Uncertainty principles compared for a linear-plus-quadratic potential in three dimensions

(a) A particle in three dimensions has H = −∇² + V with V = 2r² − r/4 (ħ²/2m = 1). E₀ is its lowest energy. Find which inequalities for the kinetic energy T bound E₀, and how well.
(b) As in (a), with V = 2r² − r/2.
(c) As in (a), with V = 2r² − 4r.

Bounds are rounded outwards (lower ones down, upper ones up). Gaps and percentages come from the rounded numbers as printed.

(a) The ground state has no node, so work among radial states. Here ∇²ψ = ψ″ + 2ψ′/r, with weight r².

The radial field r^q has divergence (q + 2)r^(q − 1), so Cauchy–Schwarz gives 4T⟨r^(2q)⟩ ≥ (q + 2)²⟨r^(q − 1)⟩². The power means ⟨r^k⟩^(1/k) grow with k.

Hardy, q = −1. T ≥ (1/4)⟨1/r²⟩, so H ≥ U = 2r² − r/4 + 1/(4r²), and
  r²(U − 5/4) = 2r⁴ − r³/4 − 5r²/4 + 1/4 = r(r − 5/8)²(2r + 9/4) + (25/32)(r − 9/16)² + 23/8192 ≥ 0
gives E₀ ≥ 5/4 = 1.25.

Coulomb, q = 0. With s = 1/⟨1/r⟩, T ≥ 1/s². But ⟨r⟩ ≥ s points the wrong way for −r/4, so the minimum of 2s² − s/4 + 1/s², about 2.616, is not shown to be a bound.

Heisenberg, q = 1. With s = √⟨r²⟩, T ≥ 9/(4s²), while ⟨r²⟩ = s² and ⟨r⟩ ≤ s. So ⟨H⟩ ≥ F = 2s² − s/4 + 9/(4s²), and
  s²(F − 63/16) = 2s⁴ − s³/4 − 63s²/16 + 9/4 = s(s − 1)²(2s + 15/4) + (25/16)(s − 6/5)² ≥ 0
gives E₀ ≥ 63/16 = 3.9375.

Upper bound. The mean energy of any trial state is at least E₀. The state ψ = e^(−a²r²/2) has ⟨rⁿ⁺²⟩/⟨rⁿ⟩ = (n + 3)/(2a²) and ⟨r⟩ = 2/(√π·a), and kinetic energy 3a²/2. So ⟨H⟩ = 3a²/2 + 3/a² − 1/(2√π·a), which has a minimum near a = 1.17, and a = 7/6 gives E₀ ≤ 49/24 + 108/49 − 3/(7√π) < 4.00396.

So 3.93750 ≤ E₀ ≤ 4.00396, a gap of 1.7% of the zero-point energy (4.01). Numerically (uncertified) E₀ ≈ 4.003694. On the same scale the lower bounds 1.25000 and 3.93750 miss it by 69% and 1.7%, and the upper by 0.0066%.

(b) Hardy, q = −1. T ≥ (1/4)⟨1/r²⟩, so H ≥ U = 2r² − r/2 + 1/(4r²), and
  r²(U − 35/32) = 2r⁴ − r³/2 − 35r²/32 + 1/4 = (r − 5/8)²(2r² + 2r + 5/8) + 3/512 ≥ 0
gives E₀ ≥ 35/32 > 1.0937.

Coulomb, q = 0. With s = 1/⟨1/r⟩, T ≥ 1/s². But ⟨r⟩ ≥ s points the wrong way for −r/2, so the minimum of 2s² − s/2 + 1/s², about 2.400, is not shown to be a bound.

Heisenberg, q = 1. With s = √⟨r²⟩, T ≥ 9/(4s²), while ⟨r²⟩ = s² and ⟨r⟩ ≤ s. So ⟨H⟩ ≥ F = 2s² − s/2 + 9/(4s²), and
  s²(F − 37/10) = 2s⁴ − s³/2 − 37s²/10 + 9/4 = 2(s² − s/8 − 1)² + (1/4)(s − 1)² + 3s²/160 ≥ 0
gives E₀ ≥ 37/10 = 3.7.

Upper bound. The state ψ = e^(−a²r²/2) has ⟨rⁿ⁺²⟩/⟨rⁿ⟩ = (n + 3)/(2a²) and ⟨r⟩ = 2/(√π·a), and kinetic energy 3a²/2. So ⟨H⟩ = 3a²/2 + 3/a² − 1/(√π·a), which has a minimum near a = 1.16, and a = 23/20 gives E₀ ≤ 1587/800 + 1200/529 − 20/(23√π) < 3.7616.

So 3.7000 ≤ E₀ ≤ 3.7616, a gap of 1.6% of the zero-point energy (3.79). Numerically (uncertified) E₀ ≈ 3.76117. On the same scale the lower bounds 1.0937 and 3.7000 miss it by 70% and 1.6%, and the upper by 0.011%.

(c) Hardy, q = −1. T ≥ (1/4)⟨1/r²⟩, so H ≥ U = 2r² − 4r + 1/(4r²), and
  r²(U + 71/40) = 2r⁴ − 4r³ + 71r²/40 + 1/4 = 2(r² − r − 1/10)² + (7/40)(r − 8/7)² + 1/700 ≥ 0
gives E₀ ≥ −71/40 > −1.78.

Coulomb, q = 0. With s = 1/⟨1/r⟩, T ≥ 1/s². But ⟨r⟩ ≥ s points the wrong way for −4r, so the minimum of 2s² − 4s + 1/s², about −1.235, is not shown to be a bound.

Heisenberg, q = 1. With s = √⟨r²⟩, T ≥ 9/(4s²), while ⟨r²⟩ = s² and ⟨r⟩ ≤ s. So ⟨H⟩ ≥ F = 2s² − 4s + 9/(4s²), and
  s²(F + 27/50) = 2s⁴ − 4s³ + 27s²/50 + 9/4 = 2(s² − s − 7/12)² + (131/150)(s − 175/131)² + 103/9432 ≥ 0
gives E₀ ≥ −27/50 = −0.54.

Upper bound. The state ψ = e^(−a²r²/2) has ⟨rⁿ⁺²⟩/⟨rⁿ⟩ = (n + 3)/(2a²) and ⟨r⟩ = 2/(√π·a), and kinetic energy 3a²/2. So ⟨H⟩ = 3a²/2 + 3/a² − 8/(√π·a), which has a minimum near a = 0.898, and a = 7/8 gives E₀ ≤ 147/128 + 192/49 − 64/(7√π) < −0.09.

So −0.54 ≤ E₀ ≤ −0.09, a gap of 24% of the zero-point energy (1.87). Numerically (uncertified) E₀ ≈ −0.130. On the same scale the lower bounds −1.78 and −0.54 miss it by 88% and 22%, and the upper by 2.1%.